Moment hierarchy for the spin-1 Heisenberg model on a six-coordinated tetragonal net, J = (−1, −0.6, 1)

Spins 1 sit on an infinite six-coordinated tetragonal net. Its 3D cell has four sites (A1 to A4), and A3(1,1,0) is A3 shifted by (1,1,0) cells. Each cell's twelve bonds form three symmetry classes:
class 1, J₁ = −1: A1–A3(1,1,0), A2–A4(1,−1,0) (making dimers)
class 2, J₂ = −0.6: A1–A2, A1–A2(0,0,−1), A1–A4, A1–A4(0,0,−1), A2–A3, A2–A3(0,0,1), A3–A4, A3–A4(0,0,−1) (making one-dimensional strands)
class 3, J₃ = 1: A1–A3(0,1,0), A2–A4(1,0,0) (making dimers)
H = Σ J Sᵢ·Sⱼ counts each bond once, with ħ = 1. Bound the ground-state energy per site, e.

Bounds and proved ranges are rounded outwards (lower ends down, upper ends up), and a tiny safety margin can shift even round values. Gaps and percentages come from the printed numbers.

Let c₁, c₂, c₃ be the means of ⟨S·S⟩ over each class. Then e = −0.5 c₁ − 1.2 c₂ + 0.5 c₃. Adding angular momenta shows −c₁ ≥ −1 on a bond, −c₂ ≥ −1 on a bond and c₃ ≥ −2 on a bond. Multiplying by 0.5, 1.2 and 0.5 and summing gives e ≥ −2.7000.

Any state bounds e from above. These repeat a unit along the given cell vectors, perhaps with commuting or disjoint gates on top, so that interval arithmetic can evaluate them on the infinite lattice.
optimized unit | repeated by | e ≤
eight unentangled spins | (1,1,0) (1,−1,0) (0,0,1) | −2.2 + 10⁻⁶
eight spins with 24 commuting gates exp(−iθSᶻSᶻ), one a bond, in local axes | (1,1,0) (1,−1,0) (0,0,1) | −2.2635
two 8-site clusters | (1,1,0) (1,−1,0) (0,0,2) | −2.2661
one 8-site cluster joined by two 3-site gates | (1,1,0) (1,−1,0) (0,0,1) | −2.2661

The matrix ⟨P†Q⟩ over any list of operators is positive semidefinite in every state. A ground state averaged over symmetries keeps its energy, so entries can be equated under translations and 8 point operations, and many vanish or coincide by spin symmetries and time reversal. Optimizing over the remaining entries, or moments, is a semidefinite program, whose dual certificate is verified in interval arithmetic. The list is centred on A1, with 1 included, and reach is the sum of an operator's sites' distances from the centre, in bonds. For example, with A1, A3(1,1,0), A2 as sites 0 to 2, the matrix's real part, summed over components, includes
P \ Q | S₀ | S₁ | S₂ | iS₀×S₁ | iS₀×S₂
S₀ | 2 | c₁ | c₂ | −c₁ | −c₂
S₁ | c₁ | 2 | ⟨S₁·S₂⟩ | c₁ | 0
S₂ | c₂ | ⟨S₁·S₂⟩ | 2 | 0 | c₂
iS₀×S₁ | −c₁ | c₁ | 0 | 4 − c₁ − ⟨(S₀·S₁)²⟩ | 2⟨S₁·S₂⟩ − Re⟨(S₀·S₁)(S₀·S₂)⟩
iS₀×S₂ | −c₂ | 0 | c₂ | 2⟨S₁·S₂⟩ − Re⟨(S₀·S₁)(S₀·S₂)⟩ | 4 − c₂ − ⟨(S₀·S₂)²⟩

rung | operators added (how many) | moments | e ≥ | relative gap to −2.2661 | uncertified c₁, c₂, c₃ | seconds
1 | Sᵢ to reach 1 (7) | 11 | −4.4001 | 94% | 2.00, 2.00, −2.00 | <0.1
2 | Sᵢ to reach 2 (30) | 71 | −4.4001 | 94% | 2.00, 2.00, −2.00 | <0.1
3 | Sᵢ·Sⱼ on bonds to reach 3 (36) | 236 | −4.4001 | 94% | 2.00, 2.00, −2.00 | <0.1
4 | Sᵢ×Sⱼ on bonds to reach 1 (6) | 236 | −2.3447 | 3.5% | 0.97, 0.96, −1.43 | <0.1
5 | rank-2 SᵢSⱼ on bonds to reach 1 (6) | 236 | −2.3447 | 3.5% | 0.97, 0.96, −1.43 | <0.1
6 | products of spins two steps apart to reach 2 (114) | 1228 | −2.3045 | 1.7% | 0.97, 0.96, −1.33 | 1
7 | three-spin products to reach 2 (60) | 1377 | −2.3009 | 1.5% | 0.97, 0.96, −1.32 | 2
8 | Sᵢ to reach 3 (89); Sᵢ·Sⱼ on bonds to reach 4 (46); Sᵢ×Sⱼ on bonds to reach 4 (46); rank-2 SᵢSⱼ on bonds to reach 4 (46); products of spins two steps apart to reach 3 (174) | 4458 | −2.2876 | 0.95% | 0.97, 0.96, −1.29 | 27
Rank 2 is the symmetric traceless part of the tensor product, and pairs two steps apart get all three products. Three-spin products live on connected triples, as Sᵢ(Sⱼ·Sₖ) and Sᵢ·(Sⱼ×Sₖ). The levels of a bond require −c₁ ≥ −1, but rungs 1, 2 and 3 have −2.00, −2.00 and −2.00. Rung 4 has −0.97.

Starting from rung 7's −2.3009, each group of operators is either dropped or extended by one shell, and the extensions' gains were used to choose rung 8:
operators | e ≥ if dropped | next reach (how many) | moments | e ≥ if extended
Sᵢ | −2.3223 | 3 (89) | 2643 | −2.2908
Sᵢ·Sⱼ on bonds | −2.3046 | 4 (46) | 1515 | −2.3007
Sᵢ×Sⱼ on bonds | −2.3165 | 3 (36) | 2203 | −2.2981
rank-2 SᵢSⱼ on bonds | −2.3009 | 3 (36) | 2203 | −2.3009
products of spins two steps apart | −2.3355 | 3 (174) | 2153 | −2.2988
three-spin products | −2.3045 | not run | – | –
Dropping products of spins two steps apart costs most, 0.0346 or 99% of that rung's gap. Of the extensions that were run, that of Sᵢ gains most, 0.0101 or 29% of that rung's gap. Adding Sᵢ×Sⱼ on bonds gained 2.0554 at first, but only 0.0156 of that is lost by dropping them now.

Rung 8 raises the −2.7000 worked out above to −2.2876, with a separate certificate that isn't printed. So −2.2876 ≤ e ≤ −2.2661, which is 0.0661 to 0.0876 below the unentangled state's −2.2. Quantum Monte Carlo on 864 sites at temperature 1/20 gives an uncertified −2.2730 ± 0.0004, 68% of the way from the lower bound to the upper. Minimizing and maximizing a mean under rung 7 and e ≤ −2.2661 bounds it too.
symmetry-averaged mean | rung 8, uncertified | best trial state | proved range
c₁ | 0.969 | 0.969 | ≥ 0.882
c₂ | 0.963 | 0.966 | 0.888 to 0.998
c₃ | −1.294 | −1.246 | −1.481 to −1.142
S·S on A1–A3 (2 steps) | 0.958 | not run | ≥ 0.798
S·S on A1–A2(0,1,0) (2 steps) | −1.003 | not run | −1.111 to −0.867
S·S on A1–A3(1,0,0) (3 steps) | −0.981 | not run | −1.344 to −0.531
S·S on A1–A1(0,1,0) (3 steps) | −0.979 | not run | not run
S·S on A1–A3(0,−1,0) (4 steps) | −0.989 | not run | not run

At other values of the spin S, rung 7 and a state with commuting gates, its repeating unit and angles chosen afresh for each row, give these bounds, beside the rung's uncertified means, all divided by S²:
S | e/S² ≥ | e/S² ≤ | relative gap | c₁ | c₂ | c₃ | S·S on A1–A3
1/2 | −2.4494 | −2.3470 | 4.4% | 0.91 | 0.89 | −1.86 | 0.88
3/2 | −2.2628 | −2.2406 | 0.99% | 0.98 | 0.98 | −1.20 | 0.98
2 | −2.2455 | −2.2299 | 0.70% | 0.99 | 0.98 | −1.14 | 0.98
5/2 | −2.2357 | −2.2236 | 0.54% | 0.99 | 0.99 | −1.11 | 0.99
3 | −2.2293 | −2.2196 | 0.44% | 0.99 | 0.99 | −1.09 | 0.99